Zero-point energy of PF₂ with the exact kinetic energy

In PF₂, let ρ₁ and ρ₂ be the vectors from the central P to the two F atoms, in units of 1.594 Å, and θ the angle between them. Put uᵢ = 1/|ρᵢ|, zᵢ = 1 − uᵢ and d = cos θ + 0.155. With the commonest isotopes and the centre of mass removed, in cm⁻¹,

H = −0.3492(∇₁² + ∇₂²) − (0.4628∇₁ + 0.4628∇₂)² + V₁ + V₂ + 0.3492(u₁² + u₂²)(45900d² + 27200d³) + W,
Vᵢ = 311000zᵢ² − 368000zᵢ³ + 10000000zᵢ⁶,
W = 47000z₁z₂ − 8900(z₁u₁d + z₂u₂d).

The potential was fitted to B3LYP/def2-TZVPP gradients near equilibrium, except for the sixth powers, which were added to keep each Vᵢ above most of its quadratic term. The rounded numbers define H. Bound the lowest of its levels E₀ ≤ E₁ ≤ … with zero angular momentum and no exchange symmetry imposed. All claims are about this model, not about experiment.

Bounds, including any figure marked "at least", are rounded outwards (lower ones down, upper ones up), and the coefficients of inequalities in the safe direction. Gaps and percentages come from the printed bounds.

Three steps lead to a solvable operator below H. The term with the sum of gradients is the central P atom's kinetic energy, which is nonnegative and is dropped. By Sturm's theorem Vᵢ ≥ 253000zᵢ². And completing squares, 47000z₁z₂ ≥ −23500(z₁² + z₂²) and −8900zᵢuᵢd ≥ −8870zᵢ² − 6400·0.3492uᵢ²d².

At zero angular momentum ψ depends only on the lengths ρᵢ and on c = cos θ, and on ρ₁ρ₂ψ each −∇ᵢ² acts as −∂²/∂ρᵢ² + uᵢ²L², with L² = −∂_c(1 − c²)∂_c. What is left therefore separates, since both bonds see the same angular operator L² + 39500d² + 27200d³. Its lowest levels λ are at least 195.22, 584.75 and 971.06, as found in Legendre polynomials with the potential among high degrees replaced by its minimum.

Each bond is then a Kratzer problem k(−∂²/∂ρ² + λu²) + Dz², with levels D(1 − g/n²) for g = D/k and n = v + ½ + √(g + λ + ¼), v = 0, 1, …. For P–F, k = 0.3492 and D = 253000 − 23500 − 8870 = 220630, so g ≈ 631816 and the lowest has n − √g ≈ 0.622948 and an energy of at least 345.41. Adding the two bonds' energies at the same λ, for quanta (v₁, v₂, angular), gives E₀ ≥ 690.82 from (0, 0, 0), E₁ ≥ 962.02 from (0, 0, 1), E₂ ≥ 1230.64 from (0, 0, 2) and E₃ ≥ 1243.61 from (0, 1, 0) (200 ms).

That bound on E₀ is 321 under the best upper bound below, or 32% of E₀. In the best trial state below (uncertified), the central atom's kinetic energy accounts for 179 of it, the lowered stretching curves for 76 and the cross terms for 52; the other 14 is gained by relaxing the state.

Temple's inequality needs a bound on E₁ above E₀ ≈ 1011.6, and 962.02 is below it. Call the separable operator H₀. The levels of H₀ + t(H − H₀) rise with t, so a lower bound at one t holds at all larger t, and for H. If at some t a level's Ritz value is under the known bound on the next, Lehmann's method bounds that level and all lower ones from below. Starting from the separable state (0, 0, 2), with 520 functions (29 s):

t | known | Ritz value of the level beneath, at this t | new bounds
0.6 | E₂ ≥ 1230.64 | 1212.5 | E₁ ≥ 1212.4

Now take ρ₁^744.1 exp(−743ρ₁) ρ₂^744.1 exp(−743ρ₂) (1 − cos θ)^94(1 + cos θ)^68 times a polynomial in ρ₁, ρ₂ and cos θ. All integrals are rational multiples of its norm (4.6 s). The Ritz energy ε is an upper bound, and with E₁ ≥ 1212.4 and the variance σ², Temple's lower bound is ε − σ²/(1212.4 − ε), provided that the denominator is positive.

degree | functions | ε | σ² | Temple's bound | gap/E₀
0 | 1 | 1028 | 18760 | 925 | 10%
2 | 10 | 1012.4 | 1640 | 1004.1 | 0.82%
4 | 35 | 1011.60 | 111.5 | 1011.04 | 0.055%
6 | 84 | 1011.560 | 5.537 | 1011.531 | 0.0029%
8 | 165 | 1011.5576 | 0.2259 | 1011.5564 | 0.00012%
10 | 286 | 1011.55755 | 0.009336 | 1011.55750 | 4.9×10⁻⁶%

So 1011.55750 ≤ E₀ ≤ 1011.55755 for PF₂. The harmonic frequencies of this H are 847.10, 828.29 and 355.32, and half their sum, 1015.355, is too high by at least 3.7. The best state has ⟨zᵢ⟩ = 0.00260 and ⟨d⟩ = −0.0017, uncertified.

Gaps and ratios use the printed bounds unless stated. Intermediate decimals and uncertified values are each rounded from full precision. The final lower bound is the row of degree 10.